⁴⁷V in the f7/2–p3/2 shell model with a Gaussian force, spin 1/2

⁴⁷V is modelled as three protons and four neutrons outside an inert ⁴⁰Ca core, in the finite basis of the orbits 0f7/2 and 1p3/2 at ε = 0 and 2.1 MeV. They interact only through the force v exp(−r₁₂²/b²), for oscillator orbitals of length b, with v = −30, −30, 6 and 6 MeV in triplet-even, singlet-even, triplet-odd and singlet-odd states. Bound E, the lowest of the 381 levels with spin I = 1/2.

Bounds are rounded outwards (lower ones down, upper ones up). Gaps come from the printed numbers, and each set of other percentages is rounded to sum to 100%, counting any unlisted rest.

Diagonal elements of the interaction V, in MeV:
f7/2–f7/2, J = 0…7: −1.79, −0.94, −0.65, −0.77, −0.28, −0.79, −0.14, −1.94
f7/2–p3/2, J = 2…5: −0.67, −0.93, −0.42, −1.92 (T = 0) and −1.10, −0.08, −0.35, 0.22 (T = 1)
p3/2–p3/2, J = 0…3: −1.77, −1.03, −0.44, −1.75
Between J = 0 pairs in f7/2, p3/2, V ≈ [−1.79, −0.64; −0.64, −1.77].

Average over all determinants of protons (f7/2)³, neutrons (f7/2)⁴. Pair counts times means of the unrounded V, isospin 0 then 1, are 6.75·(−1.278) + 14.25·(−0.335) for f7/2–f7/2. With Σε = 0, this centroid, taken without regard to spin, is −13.40.

H is the sum over 21 pairs of V + (ε₁ + ε₂)/6, whose lowest eigenvalues, with their (J, T), are at least −2.165 (0, 1), −1.941 (7, 0), −1.904 (5, 0) and −1.533 (3, 0). So E ≥ 21·(−2.165) ≥ −45.47. By Sasaki's bound one pair state holds at most (7 − 1)/2 = 3 pairs, so filling the multiplets gives E ≥ 9·(−2.165) + 12·(−1.941) ≥ −42.78.

Minimizing ⟨H⟩ over two-body density matrices that obey necessary conditions gives a lower bound. Coupled to good angular momentum, the matrix has 30 entries, with ⟨I²⟩ = 3/4 and ⟨T²⟩ ≥ 3/4. D, Q and G require ⟨O†O⟩ ≥ 0 for O = aa, a†a† and a†a, and T1 and T2 require ⟨O†O + OO†⟩ ≥ 0 for a†a†a† and a†a†a, in blocks labelled by the rank and isospin of O. Where a row's optimum clearly violates a block not yet imposed, one is named.
conditions | blocks, largest size | E ≥ | gap | violated eigenvalue | time
D | 12, 3 | −42.62 | 679% | G(1, 0): −1.4 | 20 ms
DQ | 24, 3 | −42.62 | 679% | G(1, 0): −1.4 | 30 ms
DG | 28, 4 | −23.25 | 163% | T2(9/2, 1/2): −0.099 | 40 ms
DQG | 40, 4 | −23.25 | 163% | T2(9/2, 1/2): −0.099 | 50 ms
+T1 | 58, 12 | −23.25 | 163% | T2(9/2, 1/2): −0.099 | 0.1 s
+T2 | 79, 34 | −21.04 | 104% | – | 0.3 s
From above, diagonalization (9,168 states, 3 s) gives −17.15. So −21.04 ≤ E ≤ −17.15 MeV, with the lower bound from the +T2 row, whose own certificate isn't printed. Gaps to that upper bound are shares of 3.75 MeV, the trial state's gain below the centroid.

In the trial state, the DQG certificate's squares make up its gap of 6.10 MeV (G 67%, D 33%). Of its 16 G blocks, these matter most. Listed, from unrounded values, are the lowest eigenvalue at the DQ optimum, the MeV lost if the block is dropped, its squares' value in the trial state, and the main transitions in its leading square.
block | eigenvalue | loss | value | transitions
(3, 0) | −1.38 | 0.97 | 0.73 | 49% f7/2→f7/2, 27% p3/2→f7/2, 18% p3/2→p3/2
(5, 0) | −0.91 | 0.66 | 1.07 | 62% p3/2→f7/2, 21% f7/2→f7/2, 17% f7/2→p3/2
(1, 1) | −0.72 | 0.49 | 0.85 | 54% p3/2→p3/2, 46% f7/2→f7/2
(7, 0) | −0.56 | 0.19 | 0.72 | 100% f7/2→f7/2
(1, 0) | −1.38 | 0.067 | 0.12 | 99% p3/2→p3/2
(3, 1) | −0.28 | 0.025 | 0.46 | 60% p3/2→p3/2, 21% p3/2→f7/2, 15% f7/2→f7/2
(0, 1) | −0.35 | 0.013 | 0.09 | 70% p3/2→p3/2, 30% f7/2→f7/2
(2, 0) | −0.91 | 0.011 | 0.06 | 70% p3/2→f7/2, 29% f7/2→p3/2

The orbits' occupations (uncertified), and the number of pairs in the fullest J = 0 isotriplet:
optimum | f7/2 | p3/2 | pairs
DQ | 4.80 | 2.20 | 13.50
DQG | 5.96 | 1.04 | 2.98
+T1 | 5.96 | 1.04 | 2.98
+T2 | 6.35 | 0.65 | 2.15
diagonalization | 6.46 | 0.54 | 0.90

The lowest level of each of these spins, with the same H, has these two lower bounds and upper bound:
I | DQG | +T2 | E ≤
1/2 | −23.25 | −21.04 | −17.15
3/2 | −23.22 | −21.00 | −18.98
5/2 | −23.16 | −20.93 | −18.99
7/2 | −23.08 | −20.83 | −19.07
9/2 | −22.97 | −20.69 | −18.26
11/2 | −22.83 | −20.49 | −18.41
13/2 | −22.64 | −20.24 | −17.60
These figures can't order I = 1/2, 3/2, 5/2, 9/2, 11/2 or 13/2 against I = 7/2.